Barta bounds for the even (1,1) level of charges 1 and 1 in a plane at R = 4

An electron in ℝ² has H = −½Δ − 1/r_A − 1/r_B in atomic units, with A and B fixed 4 apart. With ξ = (r_A+r_B)/4 and η = (r_B−r_A)/4, the even (1,1) state is f(ξ)g(η), where f has one node and g has one node. We enclose its energy E without any integral.

Bounds are rounded outwards (lower ones down, upper ones up). Gaps come from the printed bounds.

For E = −(1/8)p², 2r_Ar_B(H−E) acts on fg as the sum of
X = −(ξ²−1)∂² − ξ∂ + p²(ξ²−1) − 8ξ and Y = −(1−η²)∂² + η∂ + p²(1−η²).
X's second eigenvalue α and Y's second β grow with p and cancel at this level, so α + β ≥ 0 at some p proves E ≥ −(1/8)p². Barta's inequality, applied between the nodes, keeps them within the ranges of Xf/f and Yg/g for trial functions with the right numbers of nodes. These ratios have poles unless Xf and Yg vanish at the nodes.

From below, take p = 1.7397, t = (ξ−1)/(ξ+1) in [0,1), and f = (ξ+1)^(1.7993) e^(−1.7397ξ)h(t). Then Xf/f has the term (3.4794×2.2993 − 8)ξ ≥ 0.00018442, and the rest is −7.1601 − 2.3378t − [t(1−t)²h″ + (0.5 − 5.3602t − 2.0986t²)h′]/h. Put h = (t−0.09078)exp(∫v dt) with v ≈ 0.0259, which makes Xf vanish at 0.09078. That makes the rest
−1.6653 − 0.0018t + 0.0039t² − 0.0007t³,
whose turning and end values are −1.6653 at t = 0, −1.6655 at 0.25 and −1.6639 at 1. Adding the ξ term's 0.00018442, α ≥ −1.666.
Put g = ηexp(∫v dη) with v = 0.6865η. Then Yg/g = 3.0266 − 3.0266η² − (1−η²)(0.6865 + 0.4713η²) + η(0.6865η) − (0.373 − 1.373η²), the last bracket coming from differentiating the factor η. That is
1.9671 − 0.7518η² + 0.4713η⁴,
whose turning and end values are 1.9671 at η = 0, 1.6672 at ±0.89 and 1.6865 at ±1. So β ≥ 1.667, α + β ≥ 0.001, and E ≥ −(1/8)(1.7397)² ≥ −0.3784. Here and below, coefficients are shown rounded, but each step and value uses the exact ones.

From above, take p = 1.725, and f = (ξ+1)^(1.81) e^(−1.725ξ)h(t). Then Xf/f has the term (3.45×2.31 − 8)ξ ≤ −0.0305, and the rest is −7.1495 − 2.3711t − [t(1−t)²h″ + (0.5 − 5.28t − 2.12t²)h′]/h. Put h = (t−0.092)exp(∫v dt) with v ≈ 0.0244, which makes Xf vanish at 0.092. That makes the rest
−1.7269 − 0.0296t + 0.0041t² − 0.0006t³,
which runs from −1.7269 at t = 0 to −1.7530 at 1. Adding the ξ term's −0.0305, α ≤ −1.757.
Put g = ηexp(∫v dη) with v = 0.74η. Then Yg/g = 2.9756 − 2.9756η² − (1−η²)(0.74 + 0.5476η²) + η(0.74η) − (0.48 − 1.48η²)
= 1.7556 − 0.5632η² + 0.5476η⁴,
whose turning and end values are 1.7556 at η = 0, 1.6108 at ±0.72 and 1.7400 at ±1. So β ≤ 1.756, α + β ≤ −0.001, and E ≤ −(1/8)(1.725)² ≤ −0.3719.

At p = 1.7397, α's floor −1.666 becomes −4.65 with the node 0.09078 at 0.08078 and −2.39 with the node 0.09078 at 0.10078. At p = 1.7397, β's floor 1.667 becomes 1.00 without the coefficient 0.6865. Without (ξ+1)^(1.7993), Xf/f would fall like −6.2603ξ and give no bound.

Tuning p, the nodes and the polynomials in the two exponents, of the listed degrees in t and η, gives these bounds on E. It starts from a fit to the finite-difference results below. The slack is how far the floors lie under α and β at the true p.
degrees | lower | upper | gap/(−E) | slack under α, β | time
1, 0 | −0.416 | −0.296 | 32% | 0.0001, 0.7 | 70 ms
1, 2 | −0.3783 | −0.3739 | 1.2% | 0.0001, 0.02 | 90 ms
2, 4 | −0.37711 | −0.37689 | 0.058% | 9×10⁻⁶, 0.001 | 80 ms
2, 6 | −0.377037 | −0.377025 | 0.0032% | 9×10⁻⁶, 8×10⁻⁵ | 90 ms
3, 8 | −0.37703224 | −0.37703164 | 0.00016% | <10⁻⁶, 5×10⁻⁶ | 0.1 s

Finite differences, uncertified, give E ≈ −0.377032 and α = −β ≈ −1.689, with f vanishing at t ≈ 0.091.